An exciton on an ionized donor in a cavity of radius 5: a lower bound from the local energy, built term by term

Particles 1 and 2 move with masses 1 and 2 and charges −1 and 1, around a fixed particle 3 of charge 1. The distances of 1 and 2 from 3 are a and b, and from each other u. Throughout, ∇² stands for Σ∇ᵢ²/mᵢ and ∇f·∇g for Σ∇ᵢf·∇ᵢg/mᵢ, summed over the moving particles. A hard wall confines them to a ≤ 5 and b ≤ 5. E is the ground-state energy. In units with ħ = 1, in which the Coulomb energy of unit charges at unit distance is 1,
  H = −∇²/2 + V, with V = −1/a + 1/b − 1/u.
A large variational calculation gives E ≈ −0.413048 (computed). The task is to prove a lower bound without a basis set.

The configurations are |a − b| ≤ u ≤ a + b, with a ≤ 5 and b ≤ 5. The cosines of the triangle's angles at 1, 2 and 3 are c₁ = (a² + u² − b²)/(2au), c₂ = (b² + u² − a²)/(2bu) and c = (a² + b² − u²)/(2ab). The lowest state is unique and has no nodes, so it is a function of a, b and u. With Δ = ∇²,
  |∇a|² = 1, |∇b|² = 1/2, |∇u|² = 3/2, ∇a·∇b = 0, ∇a·∇u = c₁, ∇b·∇u = c₂/2, Δa = 2/a, Δb = 1/b, Δu = 3/u.

The local energy of φ = exp(−S) is
  W = Hφ/φ = V + ΔS/2 − |∇S|²/2.
For any state ψ of this form, integration by parts gives ⟨ψ|H − W|ψ⟩ = ∫|∇ψ − ψ∇φ/φ|²/2 ≥ 0, so E ≥ inf W (Barta's inequality). Here S must be finite inside the region. It may have cusps, but no kink across a surface, which would add a delta function to W. W is concave in the coefficients of S, so optimizing them is a convex problem with one constraint for each configuration, and only a few constraints are active. Adding a multiple of f to S changes W at the rate Δf/2 − ∇S·∇f. It can raise the best bound by at most its coefficient times the sum of these rates, weighted by the active constraints' Lagrange multipliers. Limits are for ε → 0⁺. Where W diverges, the constraint is that its leading coefficient is not negative, and the rates are those of that coefficient. The rates use the printed coefficients. Multipliers and optimized values are only computed. The multipliers add up to 1, apart from those where W diverges, and negligible ones are left out. “Proved” means that W ≥ the bound, with its denominators cleared, was verified rigorously for all configurations by Bernstein subdivision. Proved bounds are rounded down, and the gaps and their percentages come from the bounds and E as printed.

Start with S = αa + βb + γu + δ ln(25 − a²) + η ln(25 − b²), for which
  W = (α − 1)/a + (β + 2)/(2b) + (3γ − 2)/(2u) − 3γ²/4 − 3δ/(25 − a²) − 2δa²/(25 − a²)² − 3η/(2(25 − b²)) − ηb²/(25 − b²)² − (α − 2δa/(25 − a²))²/2 − (β − 2ηb/(25 − b²))²/4 − γc₁(α − 2δa/(25 − a²)) − γc₂(β − 2ηb/(25 − b²))/2.
With η = −1, δ = 0, γ = 0.67, β = −0.43 and α = 1, E ≥ −1.16 is proved, which leaves a gap of 0.75 to the computed E.
At the optimum, the active constraints are:
  (1) a = 4.63, b = 4.1, u = 8.73 (in line on opposite sides of 3): multiplier 0.558
  (2) a = 4.3, b = 2.6, u = 1.7 (in line on the same side of 3): multiplier 0.44
  (3) a = 4.4, b = 4, u = 8 (144° apart as seen from 3): multiplier 0.002
  (4) a = ε, b = 1 + ε, u = 1 (particle 1 at 3, in line on the same side of 3): εW → α − 1, multiplier 1.4
  (5) a = 1, b = 1, u = ε (particles 1 and 2 together): εW → 3γ/2 − 1, multiplier 1.1
  (6) a = 5 − ε, b = 1 − ε, u = 4 (particle 1 at the wall, in line on the same side of 3): ε²W → −δ²/2 − δ/2, multiplier 0.91
Constraint (1) lies on a = b + ℓ, u = 2b + ℓ for some ℓ, where
  W = (β + 2)/(2b) − 3η/(2(25 − b²)) − ηb²/(25 − b²)² + (3γ − 2)/(2(2b + ℓ)) − 3δ/((5 + b + ℓ)(5 − b − ℓ)) − 2δ(b + ℓ)²/((5 + b + ℓ)²(5 − b − ℓ)²) + (α − 1)/(b + ℓ) − (α + γ − 2δ(b + ℓ)/((5 + b + ℓ)(5 − b − ℓ)))²/2 − (β + γ − 2ηb/(25 − b²))²/4.

Each new term comes from a scan of simple ones, with constants sized from the variational wave function. Every candidate in turn is added, with all the coefficients roughly optimized, and one is picked by how much of the gap it closes, with a penalty for a long Δf. The other candidates shown are sampled afterwards, favouring those that gain, but leaving out any that beat it or nearly tie. Pairs of the candidates shown are tried too, though some may be skipped. A pair is kept only if it looks clearly better than those tried that include the term picked and have no tiny coefficient. The search also tries dropping a term that it added earlier, or changing any constant in it. These tries are reported only when they are adopted.

Round 1. About 220 candidates are tried for a term ζf, including these:
  f = ln(3 − a + b + u), Δf = −2/(a(3 − a + b + u)) + 1/(b(3 − a + b + u)) + 3/(u(3 − a + b + u)) − (3 − 2c₁ + c₂)/(3 − a + b + u)².
  f = b²/(1 + a + u), Δf = 3/(1 + a + u) − 2b²/(a(1 + a + u)²) − 3b²/(u(1 + a + u)²) − 2bc₂/(1 + a + u)² + b²(5 + 4c₁)/(1 + a + u)³.
  f = a²/(b + u), Δf = 6/(b + u) − a²/(b(b + u)²) − 3a²/(u(b + u)²) − 4ac₁/(b + u)² + 2a²(2 + c₂)/(b + u)³.
  f = b³, Δf = 6b.
  f = a³, Δf = 12a.
  f = u/(10 + a + b), Δf = 3/(u(10 + a + b)) − (2c₁ + c₂)/(10 + a + b)² − 2u/(a(10 + a + b)²) − u/(b(10 + a + b)²) + 3u/(10 + a + b)³.
  f = ln(30 + a² + u²), Δf = (450 + 7a² + 4b² + 5u²)/(30 + a² + u²)².
With all the coefficients optimized again:
  f | rates at (1), (2), (3), (4), (5), (6) | weighted sum | best ζ | bound
  ln(3 − a + b + u) | −0.11, 0.28, −0.10, −0.2, 0.5, 0 | 0.33 | 1.4 | −1.04
  b²/(1 + a + u) | 0.047, 1.0, 0.097, −0.25, −0.38, 0 | −0.30 | no gain (meaning under about 1% of what is left to gain)
  a²/(b + u) | −0.66, −2.3, −0.65, 0, −1.5, 0 | −3.0 | −0.12 | −0.98
  b³ | −19, 16, −14, 0, 0, 0 | −3.6 | no gain
  a³ | −80, −67, −69, 0, 0, 0 | −74 | −0.0099 | −1.12
  u/(10 + a + b) | −0.067, −0.067, −0.067, −0.0083, 0.13, 0 | 0.064 | no gain
  ln(30 + a² + u²) | −0.40, −0.30, −0.40, 0, 0, 0 | −0.36 | −4.3 | −0.62
Keep ln(30 + a² + u²), so that S = αa + βb + γu + δ ln(25 − a²) + η ln(25 − b²) + ζ ln(30 + a² + u²).
With ζ = −4.3, η = −0.8, δ = −0.5, γ = 0.78, β = 0.28 and α = 1.14, E ≥ −0.63 is proved, which leaves a gap of 0.22.
At the optimum, the active constraints are:
  (1) a = 0.85, b = 2.26, u = 2.33 (84° apart as seen from 3): multiplier 0.529
  (2) a = 2.66, b = 2.1, u = 0.56 (in line on the same side of 3): multiplier 0.24
  (3) a = 0.48, b = 1.75, u = 2.23 (in line on opposite sides of 3): multiplier 0.21
  (4) a = 3.4, b = 4.7, u = 1.3 (in line on the same side of 3): multiplier 0.02
  (5) a = 4.5, b = 4.5, u = 9 (in line on opposite sides of 3): multiplier 0.001
Constraint (5) lies on b = a, u = 2a, where
  W = (4α + 2β + 3γ − 2)/(4a) − 3(2δ + η)/(2(25 − a²)) − (2δ + η)a²/(25 − a²)² + 15ζ/(2(30 + 5a²)) − 22ζa²/(30 + 5a²)² − (α + γ − 2δa/(25 − a²) + 6ζa/(30 + 5a²))²/2 − (β + γ − 2ηa/(25 − a²) + 4ζa/(30 + 5a²))²/4.

Round 2. About 220 candidates are tried for a term κf, including these:
  f = (u − a)³/(10 + b)², Δf = −6(u − a)²/(a(10 + b)²) + 9(u − a)²/(u(10 + b)²) + 3(5 − 4c₁)(u − a)/(10 + b)² − 2(u − a)³/(b(10 + b)³) − 6c₂(u − a)²/(10 + b)³ + 3(u − a)³/(10 + b)⁴.
  f = (b − u)²/(5 + a), Δf = 2(b − u)/(b(5 + a)) − 6(b − u)/(u(5 + a)) + 2(2 − c₂)/(5 + a) − 2(b − u)²/(a(5 + a)²) + 4c₁(b − u)/(5 + a)² + 2(b − u)²/(5 + a)³.
  f = au/(a + b + u), Δf = (a⁴ + 6a³b − 2a³u + 7a²b² − a²u² − 4ab²u − 2b⁴ + 6b²u² + 4bu³)/(2abu(a + b + u)²).
  f = b²/(1 + a + u)², Δf = 3/(1 + a + u)² − 4b²/(a(1 + a + u)³) − 6b²/(u(1 + a + u)³) − 4bc₂/(1 + a + u)³ + 3b²(5 + 4c₁)/(1 + a + u)⁴.
  f = (a − b)³/(1 + u)², Δf = 6(a − b)²/(a(1 + u)²) − 3(a − b)²/(b(1 + u)²) + 9(a − b)/(1 + u)² − 6(a − b)³/(u(1 + u)³) + 6(a − b)²(c₂ − 2c₁)/(1 + u)³ + 9(a − b)³/(1 + u)⁴.
  f = ab/(a + b + u), Δf = a/(b(a + b + u)) + 2b/(a(a + b + u)) − a(2 + c₂)/(a + b + u)² − 3ab/(u(a + b + u)²) − 2b(2 + c₁)/(a + b + u)² + 2ab(3 + 2c₁ + c₂)/(a + b + u)³.
One more from the sample is left out, because its weighted sum of rates is unreliable.
With all the coefficients optimized again:
  f | rates at (1), (2), (3), (4), (5) | weighted sum | best κ | bound
  (u − a)³/(10 + b)² | 0.042, 0.19, −0.10, −0.17, −0.23 | 0.043 | 0.21 | −0.614
  (b − u)²/(5 + a) | 0.18, 0.12, −0.010, −0.98, −1.4 | 0.10 | 0.084 | −0.615
  au/(a + b + u) | −0.015, 0.49, 0.31, −0.15, −0.90 | 0.17 | 0.76 | −0.526
  b²/(1 + a + u)² | 0.096, 0.32, 0.19, −0.40, 0.029 | 0.16 | 0.50 | −0.563
  (a − b)³/(1 + u)² | −0.50, −0.19, −0.50, 1.3, 0 | −0.39 | −0.032 | −0.610
  ab/(a + b + u) | −0.020, −0.33, 0.18, −0.19, −0.34 | −0.056 | −0.45 | −0.607
Keep au/(a + b + u), so that S = αa + βb + γu + δ ln(25 − a²) + η ln(25 − b²) + ζ ln(30 + a² + u²) + κau/(a + b + u).
With κ = 0.75, ζ = −1.6, η = −0.9, δ = −0.1, γ = 0.39, β = 0.08 and α = 0.772, E ≥ −0.528 is proved, which leaves a gap of 0.11.
At the optimum, the active constraints are:
  (1) a = 0.86, b = 2.5, u = 2.63 (89° apart as seen from 3): multiplier 0.81
  (2) a = 3.17, b = 2.41, u = 0.76 (in line on the same side of 3): multiplier 0.14
  (3) a = 4.1, b = 4, u = 8 (162° apart as seen from 3): multiplier 0.04
  (4) a = 4, b = 4.75, u = 0.75 (in line on the same side of 3): multiplier 0.01
  (5) a = ε, b = 1.8ε, u = 0.8ε (both at 3, in line on the same side of 3): εW → α + 5β/18 + 15γ/8 + 2657κ/11664 − 61/36, multiplier 0.076

Round 3. About 210 candidates are tried for a term νf, including these:
  f = b²/(2 + a + b + u), Δf = 3/(2 + a + b + u) − 2b²/(a(2 + a + b + u)²) − 3b²/(u(2 + a + b + u)²) − b(3 + 2c₂)/(2 + a + b + u)² + 2b²(3 + 2c₁ + c₂)/(2 + a + b + u)³.
  f = (b − u)²/(2 + a), Δf = 2(b − u)/(b(2 + a)) − 6(b − u)/(u(2 + a)) + 2(2 − c₂)/(2 + a) − 2(b − u)²/(a(2 + a)²) + 4c₁(b − u)/(2 + a)² + 2(b − u)²/(2 + a)³.
  f = b²/(20 + a + b + u), Δf = 3/(20 + a + b + u) − 2b²/(a(20 + a + b + u)²) − 3b²/(u(20 + a + b + u)²) − b(3 + 2c₂)/(20 + a + b + u)² + 2b²(3 + 2c₁ + c₂)/(20 + a + b + u)³.
  f = b²u², Δf = 9b² + 3u² + 4buc₂.
With all the coefficients optimized again:
  f | rates at (1), (2), (3), (4), (5) | weighted sum | best ν | bound
  b²/(2 + a + b + u) | 0.029, 0.34, −0.0062, −1.3, 0 | 0.058 | 0.50 | −0.505
  (b − u)²/(2 + a) | 0.34, 0.76, −1.1, −2.6, 0 | 0.31 | 0.028 | −0.520
  b²/(20 + a + b + u) | 0.0066, 0.095, −0.040, −0.59, 0 | 0.011 | 2.4 | −0.511
  b²u² | 17, 11, −490, 27, 0 | −4.0 | no gain
Keep b²/(2 + a + b + u), so that S = αa + βb + γu + δ ln(25 − a²) + η ln(25 − b²) + ζ ln(30 + a² + u²) + κau/(a + b + u) + νb²/(2 + a + b + u).
With ν = 0.5, κ = 0.74, ζ = −1.5, η = −0.85, δ = −0.05, γ = 0.42, β = −0.224 and α = 0.804, E ≥ −0.509 is proved, which leaves a gap of 0.096.
At the optimum, the active constraints are:
  (1) a = 0.76, b = 2.51, u = 2.25 (62° apart as seen from 3): multiplier 0.3
  (2) a = 0.8, b = 2.6, u = 3.4 (in line on opposite sides of 3): multiplier 0.26
  (3) a = 2.98, b = 2.15, u = 0.83 (in line on the same side of 3): multiplier 0.17
  (4) a = 0.72, b = 2.71, u = 1.99 (in line on the same side of 3): multiplier 0.15
  (5) a = 4.27, b = 3.75, u = 8.02 (in line on opposite sides of 3): multiplier 0.09
  (6) a = 4.06, b = 4.61, u = 0.55 (in line on the same side of 3): multiplier 0.03
  (7) a = ε, b = 2ε, u = ε (both at 3, in line on the same side of 3): εW → α + β/4 + 3γ/2 + 11κ/64 − 3/2, multiplier 0.014

Round 4. About 210 candidates are tried for a term τf, including these:
  f = ln(10 + a² + u²), Δf = (150 + 7a² + 4b² + 5u²)/(10 + a² + u²)².
  f = a³.
  f = (a − b)²/(1 + a + b)², Δf = 4(a − b)/(a(1 + a + b)²) − 2(a − b)/(b(1 + a + b)²) + 3/(1 + a + b)² − 4(a − b)²/(a(1 + a + b)³) − 2(a − b)²/(b(1 + a + b)³) − 4(a − b)/(1 + a + b)³ + 9(a − b)²/(1 + a + b)⁴.
  f = (a − b)/(10 + a + b), Δf = −2(50a − 100b + 15a² − 30b² + a³ − 2b³)/(ab(10 + a + b)³).
  f = ln(10 + a² + b²), Δf = 9/(10 + a² + b²) − 4a²/(10 + a² + b²)² − 2b²/(10 + a² + b²)².
  f = 1/(10 + a + u), Δf = −2/(a(10 + a + u)²) − 3/(u(10 + a + u)²) + (5 + 4c₁)/(10 + a + u)³.
  f = b²/(5 + a + u)², Δf = 3/(5 + a + u)² − 4b²/(a(5 + a + u)³) − 6b²/(u(5 + a + u)³) − 4bc₂/(5 + a + u)³ + 3b²(5 + 4c₁)/(5 + a + u)⁴.
With all the coefficients optimized again:
  f | best τ | bound
  ln(10 + a² + u²) | no gain
  a³ | −0.011 | −0.489
  (a − b)²/(1 + a + b)² | 0.093 | −0.502
  (a − b)/(10 + a + b) | 3.1 | −0.502
  ln(10 + a² + b²) | no gain
  1/(10 + a + u) | no gain
  b²/(5 + a + u)² | −6.6 | −0.494
Keep a³, so that S = αa + βb + γu + δ ln(25 − a²) + η ln(25 − b²) + ζ ln(30 + a² + u²) + κau/(a + b + u) + νb²/(2 + a + b + u) + τa³.
With τ = −0.01, ν = 0.53, κ = 0.7, ζ = −1.54, η = −0.93, δ = −0.9, γ = 0.435, β = −0.223 and α = 0.784, E ≥ −0.493 is proved, which leaves a gap of 0.080.
At the optimum, the active constraints are:
  (1) a = 0.95, b = 2.67, u = 3.62 (in line on opposite sides of 3): multiplier 0.436
  (2) a = 0.78, b = 3.01, u = 2.23 (in line on the same side of 3): multiplier 0.31
  (3) a = 2.6, b = 1.9, u = 0.7 (in line on the same side of 3): multiplier 0.16
  (4) a = 0.86, b = 2.57, u = 2.4 (69° apart as seen from 3): multiplier 0.08
  (5) a = 3.51, b = 4.73, u = 1.22 (in line on the same side of 3): multiplier 0.01
  (6) a = 4.7, b = 4, u = 8.7 (in line on opposite sides of 3): multiplier 0.004
  (7) a = ε, b = 2ε, u = ε (both at 3, in line on the same side of 3): εW → α + β/4 + 3γ/2 + 11κ/64 − 3/2, multiplier 0.023

Round 5. About 210 candidates are tried for a term ξf, including these:
  f = (a² − b²)/(1 + u), Δf = 3/(1 + u) − 3(a² − b²)/(u(1 + u)²) − 4ac₁/(1 + u)² + 2bc₂/(1 + u)² + 3(a² − b²)/(1 + u)³.
  f = (u − a)²/(1 + b), Δf = −4(u − a)/(a(1 + b)) + 6(u − a)/(u(1 + b)) + (5 − 4c₁)/(1 + b) − (u − a)²/(b(1 + b)²) − 2c₂(u − a)/(1 + b)² + (u − a)²/(1 + b)³.
  f = (u − a)/(10 + a + u), Δf = −2/(a(10 + a + u)) + 3/(u(10 + a + u)) − 2(u − a)/(a(10 + a + u)²) − 3(u − a)/(u(10 + a + u)²) − 1/(10 + a + u)² + (5 + 4c₁)(u − a)/(10 + a + u)³.
  f = au/(5 + a + b + u), Δf = 3a/(u(5 + a + b + u)) + 2u/(a(5 + a + b + u)) + 2c₁/(5 + a + b + u) − a(6 + 2c₁ + c₂)/(5 + a + b + u)² − au/(b(5 + a + b + u)²) − 2u(2 + c₁)/(5 + a + b + u)² + 2au(3 + 2c₁ + c₂)/(5 + a + b + u)³.
  f = (a − b)²/(1 + a + b)³, Δf = 4(a − b)/(a(1 + a + b)³) − 2(a − b)/(b(1 + a + b)³) + 3/(1 + a + b)³ − 6(a − b)²/(a(1 + a + b)⁴) − 3(a − b)²/(b(1 + a + b)⁴) − 6(a − b)/(1 + a + b)⁴ + 18(a − b)²/(1 + a + b)⁵.
  f = (u − a)²/(3 + b)², Δf = −4(u − a)/(a(3 + b)²) + 6(u − a)/(u(3 + b)²) + (5 − 4c₁)/(3 + b)² − 2(u − a)²/(b(3 + b)³) − 4c₂(u − a)/(3 + b)³ + 3(u − a)²/(3 + b)⁴.
With all the coefficients optimized again:
  f | best ξ | bound
  (a² − b²)/(1 + u) | −0.0067 | −0.487
  (u − a)²/(1 + b) | −0.079 | −0.470
  (u − a)/(10 + a + u) | 0.97 | −0.488
  au/(5 + a + b + u) | 0.43 | −0.487
  (a − b)²/(1 + a + b)³ | 0.25 | −0.485
  (u − a)²/(3 + b)² | −0.71 | −0.472
Keep (u − a)²/(1 + b), so that S = αa + βb + γu + δ ln(25 − a²) + η ln(25 − b²) + ζ ln(30 + a² + u²) + κau/(a + b + u) + νb²/(2 + a + b + u) + τa³ + ξ(u − a)²/(1 + b).
With ξ = −0.08, τ = −0.01, ν = 0.8, κ = 0.31, ζ = −1.1, η = −0.96, δ = −0.87, γ = 0.52, β = −0.51 and α = 0.861, E ≥ −0.472 is proved, which leaves a gap of 0.059.

So far, S = 0.861a − 0.51b + 0.52u − 0.87 ln(25 − a²) − 0.96 ln(25 − b²) − 1.1 ln(30 + a² + u²) + 0.31au/(a + b + u) + 0.8b²/(2 + a + b + u) − 0.01a³ − 0.08(u − a)²/(1 + b)
gives E ≥ −0.472. The gap is 7.9% of the first one. Optimized, all the terms give −0.470, and leaving out one that was added earlier would give:
  without ln(30 + a² + u²): −0.570
  without au/(a + b + u): −0.483
  without b²/(2 + a + b + u): −0.510
  without a³: −0.492

The search went further. Those steps are left out, as each gained little or was not proved, but they did lead to a better bound. The best one proved is E ≥ −0.463, which leaves a gap of 0.050, and comes from
  S = 0.891a − 0.881b + 0.548u − 0.95 ln(25 − a²) − 0.95 ln(25 − b²) − 0.95 ln(30 + a² + u²) + 0.27au/(a + b + u) + 2b²/(2 + a + b + u) − 0.012a³ − 0.09(u − a)²/(1 + b) − 4b²/(5 + a + u)².